Using the spin of an open shell in a 2-RDM bound: 5 electrons in 7 orbitals of AlB⁺ at 2.80 Å

AlB⁺, with its nuclei 2.80 Å apart along z. We keep 5 electrons in 7 localized ROHF/cc-pVTZ orbitals of the doublet, and freeze the other 12. Filled in the mean field: 1 = s(B), 2 = s(Al). Half filled: 3 = px(B). Empty: 4 = py(Al), 5 = px(Al), 6 = py(B), 7 = pz(B).

H = Σ h_pq E_pq + ½ Σ (pq|rs)(E_pq E_rs − δ_qr E_ps), where E_pq = a_p†a_q + b_p†b_q, and a and b annihilate up and down electrons. Our bounds are for this finite model, defined by these rounded integrals, with h_pq = h_qp, (pq|rs) = (qp|rs) = (rs|pq) and all others zero. Repulsion integrals under 2 were replaced by their mean field. All energies are in millihartree.
h11 = −1931, h22 = −1590, h33 = −1649, h44 = −1284, h55 = −1290, h66 = −1662, h77 = −1668, h12 = −75, h17 = 99, h27 = 57, h35 = 50, h46 = −20
(11|11) = 458, (11|22) = 198, (11|33) = 431, (11|44) = 180, (11|55) = 193, (11|66) = 451, (11|77) = 457, (22|22) = 369, (22|33) = 190, (22|44) = 322, (22|55) = 316, (22|66) = 181, (22|77) = 190, (33|33) = 437, (33|44) = 174, (33|55) = 191, (33|66) = 412, (33|77) = 417, (44|44) = 314, (44|55) = 274, (44|66) = 169, (44|77) = 173, (55|55) = 304, (55|66) = 180, (55|77) = 186, (66|66) = 484, (66|77) = 440, (77|77) = 499
(12|12) = 6, (13|13) = 88, (15|15) = 5, (16|16) = 93, (17|17) = 95, (23|23) = 4, (24|24) = 68, (25|25) = 65, (27|27) = 10, (35|35) = 20, (36|36) = 23, (37|37) = 23, (45|45) = 17, (47|47) = 2, (57|57) = 3, (67|67) = 26
(11|12) = 12, (11|17) = −21, (11|27) = −35, (11|35) = −55, (11|46) = −3, (22|12) = 2, (22|17) = −35, (22|27) = 26, (22|35) = 27, (22|46) = −2, (33|12) = 9, (33|17) = −11, (33|27) = −30, (33|35) = −57, (33|46) = −2, (44|17) = −28, (44|27) = 22, (44|35) = 21, (44|46) = −2, (55|17) = −26, (55|27) = 20, (55|35) = 23, (55|46) = −2, (66|12) = 8, (66|17) = −4, (66|27) = −34, (66|35) = −55, (66|46) = −4, (77|12) = 9, (77|17) = 7, (77|27) = −39, (77|35) = −55, (77|46) = −4
(12|17) = −16, (12|27) = −3, (12|46) = 2, (13|15) = −19, (13|23) = 3, (13|25) = 11, (13|57) = −2, (14|24) = −2, (14|67) = −2, (15|25) = −4, (15|37) = −2, (16|24) = 11, (16|47) = −2, (16|67) = 3, (17|35) = −8, (17|46) = −3, (23|25) = 13, (23|37) = −4, (23|57) = 3, (24|47) = 11, (24|67) = −3, (25|57) = 11, (26|67) = −3, (27|35) = 10, (34|45) = 3, (36|56) = −5, (37|57) = −5

How cheaply can we narrow the window on the energy E of the lowest doublet, and how much comes from its spin alone? The variational 2-RDM (two-electron reduced density matrix) lower bound, or bootstrap, is a semidefinite program. Its unknowns are the one- and two-body moments (expectation values), and it minimizes ⟨H⟩ under conditions that the true state meets. The moments that it finds, the minimizer, need not be those of any state. They can be taken real, and averaged over spin rotations and the changes of orbitals' signs that leave H unchanged. For an open shell, averaging over rotations makes the program smaller but the bound weaker. We start with the sum rules ⟨N⟩ = 5, ⟨E_pq N⟩ = 5⟨E_pq⟩ and ⟨S²⟩ = ¾, and with ⟨O†O⟩ ≥ 0 for every O that removes two electrons (the P condition), adds two (Q) or moves one (G). Our plan from the start is to take the state with Sz = S in place of the average over rotations. In the first step we compare that with some cheap conditions, and then we set a target for the gap. At each later step we try further conditions, going on to larger ones, up to a limit, if none gains much. We shortlist them by their results, and from that list keep the cheapest that meets the target, or else the cheapest that gains at least nine tenths as much as the best.

For orbital 1, say, α1 = a1†a1, β1 = b1†b1, α1′ = 1 − α1, n1 = E11, m1 = 2 − n1, q1 = n1 − 1, S1 is its spin, and z1 and s1 project on zero and single occupation. A configuration lists the number of electrons in each orbital. The upper bound comes from a truncated configuration-interaction (CI) trial state, here CISD (up to two electrons moved from 2210000), at −5982.44. Its main configurations, with their weights rounded down, are 2210000 91.9%, 0210020 2.1%, 0210002 2.0%, 2012000 1.5%, 2010200 1.3%, 2100101 0.36%. We build several such states with the help of full CI, which is affordable here, and pick one with a small error. Full CI also guides the search, by showing how much is left to gain. Numbers are computed in floating point unless they are called proved. Proved bounds are rounded outwards. Unproved energies and gains can be off by 1 in their last digit, as we round them so that they add up. Working uses the printed numbers, an expectation value given without working uses the unrounded moments, and a 0 may be a small number rounded.

Step 1. P, Q and G give −6004.26, which leaves a gap of 21.82. We show a few of the moments, rounded, in units of 10⁻³. We mostly pick ones that differ a lot from the trial state's, or that a test below depends on.
moment | meaning | trial state | minimizer
q3 | excess electrons in px(B) | −3 | −442
s3 | px(B) singly occupied | 993 | 531
z1 | s(B) empty | 44 | 87
S1·S3 | spin correlation of s(B) and px(B) | 0 | 25
S1·S6 | spin correlation of s(B) and py(B) | 0 | 13
E64 | an electron from py(Al) to py(B) | 3 | 138
E31² | a pair from s(B) to px(B) | −2 | −216
Against the trial state, the minimizer changes the terms of H that move no electrons by +35.2. Among the others, it saves most on moving a pair from s(B) to px(B) (−18.9), then an electron from py(Al) to py(B) (−8.1), then a pair from s(B) to pz(B) (−7.0).

In this step we search separately for inequalities that involve the total spin, and reserve up to two numbered tests for them, even if other kinds of test promise more. To find the other numbered tests, we scan thousands of simple inequalities and equations at the minimizer, and pick a few that it breaks, favouring short ones with a large estimated gain.

(1) While s(B) holds one electron, the other orbitals have spin 0 or 1, to make ½ in all. Then S1·S = ½(S² + S1² − (S − S1)²) is ¾ or −¼. So S1·S ≤ ¾ s1.
⟨S1·S⟩ = ⟨¾ s1 + S1·S2 + S1·S3 + S1·S4 + S1·S5 + S1·S6 + S1·S7⟩ = ¾(7) + (−3) + 25 + (−3) + (−4) + 13 + 5 ≈ 38
⟨¾ s1 − S1·S⟩ = ¾(7) − 38 ≈ −33, which is impossible. The trial state gives 1.5.

(2) Let T = S1 + S2, the spin of s(B) and s(Al), and R = S − T. They must couple to spin ½, so T·S = ½(S² + T² − R²) is 0 if T² = 0, and otherwise has these ranges: T² = ¾, −¼ to ¾; T² = 2, −½ to 1. So T² − T·S ≥ 0.
⟨T·R⟩ = ⟨S1·S3 + S1·S4 + S1·S5 + S1·S6 + S1·S7 + S2·S3 + S2·S4 + S2·S5 + S2·S6 + S2·S7⟩ = 25 + (−3) + (−4) + 13 + 5 + (−8) + 3 + 4 + (−8) + (−7) = 20
With T·S = T² + T·R, ⟨T² − T·S⟩ = ⟨−T·R⟩ = −20, which is impossible. The trial state gives 3.6. Mixing in 20/23.6 ≈ 85% of the trial state would repair it, so alone it can close at most that much of the gap.

(3) The spin of px(B) can couple to s(B) only while that holds one electron, and S1·S3 is −¾ in a singlet and ¼ in a triplet. So S1·S3 ≤ ¼ s1.
⟨¼ s1 − S1·S3⟩ = ¼(7) − 25 = −23.25, which is impossible. The trial state gives 0.6.

Erdahl's T1 condition is ⟨O†O + OO†⟩ ≥ 0 for any sum O of products of three annihilators. The three-body terms cancel. T2 is like T1, but for products of a creator followed by two annihilators. Braces limit O to some orbitals. Three sets in braces give the orbitals for each of O's three factors. Doublet or quartet limits O to that spin. We can ask that a few orbitals have a positive reduced density matrix, with only the electron numbers and spins that the other orbitals can complete. Its higher moments are new unknowns, shared with any other condition on those orbitals.
A condition's cost is its number of Lagrange multipliers: one for an equation or inequality, and r(r + 1)/2 for each spin block with r rows, which makes 3724 for P, Q and G. Its least eigenvalue is that of its matrix at the current minimizer, in the moments' units, with a row for each distinct product of operators. Its gain is the rise in the bound when we add it and solve again. A density matrix has a row for each allowed state. Higher moments are chosen to make the least eigenvalue as large as possible, even where kept conditions share them.
Instead of averaging over rotations, we can take the member |ψ⟩ of the multiplet with Sz = S. Its up and down moments are then separate unknowns, the sum rules say that N↑ − 3, N↓ − 2 and S₊ = Σ a_p†b_p annihilate it, and each block has one change in Sz instead of one spin.
To search for good orbitals for a type of condition, we estimate the gains of many choices, solve with up to three of the most promising, and list the best. Other candidates may just take the orbitals of a numbered test. In all we solve with 15 conditions, and list 10.
condition | cost | least eigenvalue | gain
(3) alone | 1 | – | 0.67
(2) alone | 1 | – | 0.21
(1) for every choice of orbitals | 7 | – | 1.94
density matrix of {1,3} | 15 | −11 | 1.14
(2) for every choice of orbitals | 21 | – | 0.71
density matrix of {1,3,6,7} | 847 | −0.83 | 8.28
quartet T2 on {1,2,3,5,7} | 1275 | −9.7 | 1.27
T1 on {1,2,3,4,5,6} | 2695 | −15 | 3.21
T1 on {2,7}{1,2,3,5,6}{1,3,4,5,6,7} | 2740 | −19 | 3.23
P, Q and G for Sz = S | 10675 | – | 9.88
Taking Sz = S gains most in this table, but we put a low cap on the others' cost. Adding all of T1 instead would gain 4.76 at a cost of 6958. As planned, we take Sz = S from now on, and the gap falls to 11.94. We set a target of 3.

Step 2. The unit is now 10⁻⁴.
moment | meaning | trial state | minimizer
s3 | px(B) singly occupied | 9929 | 6117
m2n4 | holes in s(Al) times electrons in py(Al) | 632 | 1213
α3 − β3 | spin density of px(B) | 9928 | 5961
α6 − β6 | spin density of py(B) | 0 | 2773
E31² | a pair from s(B) to px(B) | −16 | −1359

(4) X = α4 + α5 − β2′ takes integer values, so X(X − 1) ≥ 0.
⟨½X(X − 1)⟩ = ⟨β2′ − β2′α4 − β2′α5 + α4α5⟩ = 609 − 391 − 385 + 44 = −123, which is impossible. The trial state gives 7.9.

(5) X = n4 + n5 − m2, the electrons in s(Al), py(Al) and px(Al) less 2, takes integer values, so X² ≥ X.
⟨X⟩ = ⟨n4 + n5 − m2⟩ = 1159 + 866 − 1091 = 934
⟨X²⟩ = ⟨α2′ + β2′ + α4 + β4 + α5 + β5 + 2 α2′β2′ − 2 α2′α4 − 2 β2′α4 − 2 α2′β4 − 2 β2′β4 − 2 α2′α5 − 2 β2′α5 − 2 α2′β5 − 2 β2′β5 + 2 α4β4 + 2 α4α5 + 2 β4α5 + 2 α4β5 + 2 β4β5 + 2 α5β5⟩ = 483 + 609 + 879 + 280 + 606 + 261 + 2(445) − 2(306) − 2(391) − 2(260) − 2(256) − 2(296) − 2(385) − 2(236) − 2(239) + 2(221) + 2(44) + 2(60) + 2(57) + 2(60) + 2(207) = 568
⟨½X(X − 1)⟩ = ½(568) − ½(934) = −183, which is impossible. The trial state gives 13.5.

T2′ extends T2 by letting each of its two squares add its own single annihilators, on any of the same orbitals, to O. Spin-resolved P, Q and G count only the part of O|ψ⟩ whose spin equals its Sz = M ≥ 0. With O′ = [S₊, O] and O″ = [S₊, O′], its squared norm is ⟨O†O⟩ − ⟨O′†O′⟩/(2M + 2) + ⟨O″†O″⟩/(2(2M + 2)(2M + 3)). The quadrupole sum rules say that all two-body operators of spin 2 have zero expectation in a doublet.
We solve with 12 conditions, and list 10.
condition | cost | least eigenvalue | gain
(5) alone | 1 | – | 0.95
(5) for every choice of orbitals | 35 | – | 0.95
(4) for every choice of orbitals | 105 | – | 0.27
T2′ on {4,5} | 216 | −51 | 0.13
quadrupole sum rules | 231 | – | 0.79
density matrices of {1,2,7}, {3,4,5} and {4,5,6} | 654 | – | 2.44
T2 on {1,2,7} | 1422 | −202 | 1.03
spin-resolved Q | 1456 | −12 | 0.04
spin-resolved P | 1456 | −26 | 0.12
spin-resolved G | 6076 | −81 | 0.65
We keep the density matrices of {1,2,7}, {3,4,5} and {4,5,6}, and the gap falls to 9.50.

Step 3.
moment | meaning | trial state | minimizer
q3 | excess electrons in px(B) | −30 | −3116
s3 | px(B) singly occupied | 9929 | 6751
α3 − β3 | spin density of px(B) | 9928 | 6560
α6 − β6 | spin density of py(B) | 0 | 2335
E31² | a pair from s(B) to px(B) | −16 | −1140

(6) In a doublet, the spins of s(B) and py(Al) are correlated equally along every axis, since 3 S1z S4z − S1·S4 has spin 2, which can't couple ½ to ½.
⟨3 S1z S4z − S1·S4⟩ = ⟨−½ α1′α4 + ½ β1′α4 + ½ α1′β4 + a1†b4†b1a4 − ½ β1′β4⟩ = −½(204) + ½(168) + ½(20) + 9 − ½(89) = −43.5, which is impossible.

We solve with 18 conditions, and list 12. From a long list like this one we also drop some at random, but never the best of all.
condition | cost | least eigenvalue | gain
quadrupole sum rules | 231 | – | 1.07
T2 on {1,2,7}†{1}{4,6} | 384 | −81 | 0.18
density matrices of {1,2,3}, {1,3,6}, {1,5,6} and {3,5,6} | 872 | – | 0.89
T2 on {1,2,7} | 1422 | 1.6 | 0.00
spin-resolved Q | 1456 | −19 | 0.02
spin-resolved P | 1456 | −25 | 0.06
T1 on {2,3,4,5,6} | 2660 | −110 | 1.13
spin-resolved G | 6076 | −87 | 0.61
T2 on {1,2,4,6,7}†{1,2}{1,4,6} | 7130 | −138 | 0.35
T1 on {2,3,4,5,6,7} | 8610 | −122 | 1.52
all of T1 | 23016 | −167 | 3.41
T2 on {1,2,4,6,7} | 33350 | −162 | 1.00
The last addition has raised the gain of the quadrupole sum rules from 0.79 to 1.07. We keep all of T1, and the gap falls to 6.09.

Step 4.
moment | meaning | trial state | minimizer
q3 | excess electrons in px(B) | −30 | −2355
s3 | px(B) singly occupied | 9929 | 7539
α3 − β3 | spin density of px(B) | 9928 | 7414
α6 − β6 | spin density of py(B) | 0 | 1845
E31² | a pair from s(B) to px(B) | −16 | −785
Against the trial state, the minimizer changes the terms of H that move no electrons by +17.2. Among the others, it saves most on moving a pair from s(B) to px(B) (−6.8), then an electron from py(Al) to py(B) (−3.8), then an electron from s(Al) to pz(B) (−2.4).

(7) In a doublet, the spins of py(Al) and py(B) are correlated equally along every axis, since 3 S4z S6z − S4·S6 has spin 2, which can't couple ½ to ½.
⟨3 S4z S6z − S4·S6⟩ = ⟨½ α4α6 − ½ β4α6 − ½ α4β6 + a4†b6†b4a6 + ½ β4β6⟩ = ½(29) − ½(74) − ½(50) + 20 + ½(12) = −21.5, which is impossible.

We solve with 9 conditions, and list 8.
condition | cost | least eigenvalue | gain
quadrupole sum rules | 231 | – | 0.52
spin-resolved Q | 1456 | −0.52 | 0.00
spin-resolved P | 1456 | −18 | 0.02
spin-resolved G | 6076 | −26 | 0.33
T2 on {1,2,4,6,7}†{1,2}{2,4,6} | 7130 | −29 | 0.18
T1 on {2,3,4,5,6,7} | 8610 | 0.64 | 0.00
T2 on {2,3,4,5,6} | 33350 | −83 | 0.25
T2′ on {2,3,4,5,6} | 36960 | −93 | 0.48
The last addition has cut the gain of T1 on {2,3,4,5,6,7} from 1.52 to 0.00. We keep the quadrupole sum rules, and the gap falls to 5.57.

Step 5.
moment | meaning | trial state | minimizer
s3 | px(B) singly occupied | 9929 | 7776
α3 − β3 | spin density of px(B) | 9928 | 7689
α6 − β6 | spin density of py(B) | 0 | 1684
E31² | a pair from s(B) to px(B) | −16 | −705
E53E64 | electrons from px(B) to px(Al) and from py(Al) to py(B) | 0 | 237

(8) This tests the amplitude for moving two electrons from px(B) and py(Al) to px(Al) and py(B) with the T2 operators u = b4†a3a4, v = b4†a5a6, w = b5†a4a6 and x = b2†a1a5, writing (u,v) for ⟨u†v + vu†⟩.
(u,u) = ⟨α3α4β4′ + α3′α4′β4⟩ = ⟨β4 + α3α4 − α3β4 − α4β4⟩ = 235 + 137 − 127 − 189 = 56
(v,v) = ⟨β4′α5α6 + β4α5′α6′⟩ = ⟨β4 − β4α5 − β4α6 + α5α6⟩ = 235 − 12 − 89 + 149 = 283
(w,w) = ⟨α4β5′α6 + α4′β5α6′⟩ = ⟨β5 − α4β5 + α4α6 − β5α6⟩ = 203 − 16 + 51 − 90 = 148
(x,x) = ⟨α1β2′α5 + α1′β2α5′⟩ = ⟨α1′ − α1′β2′ − α1′α5 + β2′α5⟩ = 537 − 109 − 130 + 264 = 562
(u,v) = ⟨a5†a6†a4a3⟩ = 140
(u,w) = ⟨a6†b4†b5a3⟩ = 6
(u,x) = 0
(v,w) = ⟨−a5†b5†b4a4⟩ = −178
(v,x) = ⟨a6†b2†b4a1⟩ = 86
(w,x) = 0
For O = 5u − 4v − 3w + x, (O,O) = 25(56) + 16(283) + 9(148) + 562 − 40(140) − 30(6) + 10(0) + 24(−178) − 8(86) − 6(0) = −2918, which is impossible. The trial state gives 711. So alone it can close at most 2918/3629 ≈ 80% of the gap.

condition | cost | least eigenvalue | gain
(8) alone | 1 | – | 0.06
spin-resolved Q | 1456 | 0.11 | 0.00
spin-resolved P | 1456 | −7.4 | 0.02
spin-resolved G | 6076 | −22 | 0.38
T2 on {2,4,5}†{1,4,6}{3,4,5} | 6300 | −62 | 0.07
T1 on {1,2,3,4,5,6} | 8610 | 0.98 | 0.00
T2′ on {1,3,6,7} | 9912 | −110 | 0.24
T2 on {1,2,3,6,7} | 33350 | −85 | 0.29
T2′ on {2,3,4,5,6} | 36960 | −87 | 0.32
We keep spin-resolved G, and the gap falls to 5.19.

Step 6.
moment | meaning | trial state | minimizer
s3 | px(B) singly occupied | 9929 | 8071
α3 − β3 | spin density of px(B) | 9928 | 7994
α6 − β6 | spin density of py(B) | 0 | 1435
E31² | a pair from s(B) to px(B) | −16 | −608
E53E64 | electrons from px(B) to px(Al) and from py(Al) to py(B) | 0 | 224

(9) This tests the amplitude for moving two electrons from px(B) and py(Al) to px(Al) and py(B) with the T2 operators u = b5†a3a4, v = b5†a5a6, w = b4†a3a5 and x = b6†a4a6.
(u,u) = ⟨α3α4β5′ + α3′α4′β5⟩ = ⟨β5 + α3α4 − α3β5 − α4β5⟩ = 196 + 130 − 74 − 14 = 238
(v,v) = ⟨α5β5′α6 + α5′β5α6′⟩ = ⟨β5 − α5β5 + α5α6 − β5α6⟩ = 196 − 174 + 137 − 82 = 77
(w,w) = ⟨α3β4′α5 + α3′β4α5′⟩ = ⟨β4 − α3β4 + α3α5 − β4α5⟩ = 230 − 129 + 71 − 12 = 160
(x,x) = ⟨α4α6β6′ + α4′α6′β6⟩ = ⟨β6 + α4α6 − α4β6 − α6β6⟩ = 256 + 50 − 42 − 216 = 48
(u,v) = ⟨a5†a6†a4a3⟩ = 129
(u,w) = ⟨−a5†b5†b4a4⟩ = −177
(u,x) = ⟨a6†b5†b6a3⟩ = 45
(v,w) = ⟨a6†b4†b5a3⟩ = 5
(v,x) = ⟨−a5†b6†b5a4⟩ = 2
(w,x) = 0
For O = 3u − 3v + 2w − x, (O,O) = 9(238) + 9(77) + 4(160) + 48 − 18(129) + 12(−177) − 6(45) − 12(5) + 6(2) − 4(0) = −1241, which is impossible. The trial state gives 359. So alone it can close at most 1241/1600 ≈ 78% of the gap.

condition | cost | least eigenvalue | gain
(9) alone | 1 | – | 0.05
(9) with any coefficients | 10 | −56 | 0.06
spin-resolved P | 1456 | −4.7 | 0.02
spin-resolved Q | 1456 | 2.0 | 0.00
T2 on {1,3,4,6,7}†{1,3,5,6,7}{1,3,5,6,7} | 33350 | −100 | 0.30
T2 on {1,2,3,6,7} | 33350 | −88 | 0.26
T2′ on {2,3,4,5,6} | 36960 | −89 | 0.26
We keep T2 on {1,3,4,6,7}†{1,3,5,6,7}{1,3,5,6,7}, and the gap falls to 4.89.

We stop here, at our limit of six steps.

The bound falls short of the target. All three spin-resolved conditions and the quadrupole sum rules, in place of our additions, would leave 9.97. Leaving out each addition in turn would lose 1.02, 2.11, 0.54, 0.34 and 0.30. For comparison, P, Q and G for Sz = S would leave 7.15 with all of T1 at a cost of 23016, or 2.36 with all of T2′ at a cost of 276276.

For the conditions that we kept, the Lagrange multipliers write H as a constant plus terms with nonnegative expectation values (a sum-of-squares certificate, too long to print). Rounding them and the trial state, checking in exact arithmetic and rounding the result outwards proves −5987.34 ≤ E ≤ −5982.43.
Evaluating the certificate in the trial state shows where the remaining gap is, rounded so as to add up: 0.75 in P, 0.19 in G, 0.43 in the density matrices of {1,2,7}, {3,4,5} and {4,5,6}, 1.39 in all of T1, 1.83 in spin-resolved G and 0.30 in T2 on {1,3,4,6,7}†{1,3,5,6,7}{1,3,5,6,7}. The other conditions have under 0.01 each. Full CI gives −5984.48, so 2.04 of the gap is the trial state's own error.